Temple's inequality for a hindered plane rotor

(a) A plane rotor has H = −d²/dθ² + V with V = (1/4) cos 2θ, on 2π-periodic functions and in units of its rotational constant. E₀ is its lowest energy. Enclose E₀ from the mean and variance of H in simple states, with a proved bound on the next level.
(b) As in (a), with V = (1/2) cos 2θ.

Bounds are rounded outwards (lower ones down, upper ones up), and energy variances are rounded up. Gaps and percentages come from the rounded numbers as printed.

(a) The ground state has no node, so work among states even in θ. With c = cos θ ∈ [−1, 1], V = c²/2 − 1/4.

Let E₁ be the next level in this sector. Without V, level n is n². Since
  V + 1/4 = c²/2 ≥ 0
min–max gives E₁ ≥ 1 − 1/4 = 3/4.

If E₁ ≥ ρ, then (H − E₀)(H − ρ) ≥ 0, so a state of mean energy η < ρ and variance σ² gives Temple's bounds η − σ²/(ρ − η) ≤ E₀ ≤ η. Take ρ = 3/4.

For ψ = 1 − 3c²/25, Hψ = −3c⁴/50 + c²/20 − 1/100. Averaging over the normalized measure, ⟨cⁿ⁺²⟩/⟨cⁿ⟩ = (n + 1)/(n + 2) and odd moments vanish, so ⟨c²⟩ = 1/2, ⟨c⁴⟩ = 3/8, ⟨c⁶⟩ = 5/16 and ⟨c⁸⟩ = 35/128. Then
  ‖ψ‖² = ⟨9c⁴/625 − 6c²/25 + 1⟩ = 27/5000 − 3/25 + 1 = 4427/5000
  (ψ, Hψ) = ⟨9c⁶/1250 − 33c⁴/500 + 32c²/625 − 1/100⟩ = 9/4000 − 99/4000 + 16/625 − 1/100 = −69/10000
  ‖Hψ‖² = ⟨9c⁸/2500 − 3c⁶/500 + 37c⁴/10000 − c²/1000 + 1/10000⟩ = 63/64000 − 3/1600 + 111/80000 − 1/2000 + 1/10000 = 31/320000
so η = (−69/10000)/(4427/5000) = −69/8854 and σ² = (31/320000)/(4427/5000) − (69/8854)² < 0.0000487. Thus E₀ ≥ −69/8854 − 0.0000487/(3/4 + 69/8854) > −0.007858.

So −0.007858 ≤ E₀ ≤ −0.007793, a gap of 0.027% of the zero-point energy (0.242). Numerically (uncertified) E₀ ≈ −0.0077992. On the same scale the lower bound misses it by 0.024%, and the upper by 0.0026%. Weinstein's η − σ, which is first order in σ, gives only E₀ ≥ −0.014772 for this state.

(b) With c = cos θ ∈ [−1, 1], V = c² − 1/2.

Without V, level n is n². Since
  V + 1/2 = c² ≥ 0
min–max gives E₁ ≥ 1 − 1/2 = 1/2.

Take ρ = 1/2.

For ψ = 1 − 13c²/60, Hψ = −13c⁴/60 + 29c²/120 − 1/15. Averaging over the normalized measure, ⟨cⁿ⁺²⟩/⟨cⁿ⟩ = (n + 1)/(n + 2) and odd moments vanish, so ⟨c²⟩ = 1/2, ⟨c⁴⟩ = 3/8, ⟨c⁶⟩ = 5/16 and ⟨c⁸⟩ = 35/128. Then
  ‖ψ‖² = ⟨169c⁴/3600 − 13c²/30 + 1⟩ = 169/9600 − 13/60 + 1 = 2563/3200
  (ψ, Hψ) = ⟨169c⁶/3600 − 1937c⁴/7200 + 461c²/1800 − 1/15⟩ = 169/11520 − 1937/19200 + 461/3600 − 1/15 = −143/5760
  ‖Hψ‖² = ⟨169c⁸/3600 − 377c⁶/3600 + 419c⁴/4800 − 29c²/900 + 1/225⟩ = 1183/92160 − 377/11520 + 419/12800 − 29/1800 + 1/225 = 181/153600
so η = (−143/5760)/(2563/3200) = −65/2097 and σ² = (181/153600)/(2563/3200) − (65/2097)² < 0.000511. Thus E₀ ≥ −65/2097 − 0.000511/(1/2 + 65/2097) > −0.031960.

So −0.031960 ≤ E₀ ≤ −0.030996, a gap of 0.21% of the zero-point energy (0.469). Numerically (uncertified) E₀ ≈ −0.0310394. On the same scale the lower bound misses it by 0.20%, and the upper by 0.0093%. Weinstein's η − σ, which is first order in σ, gives only E₀ ≥ −0.053602 for this state.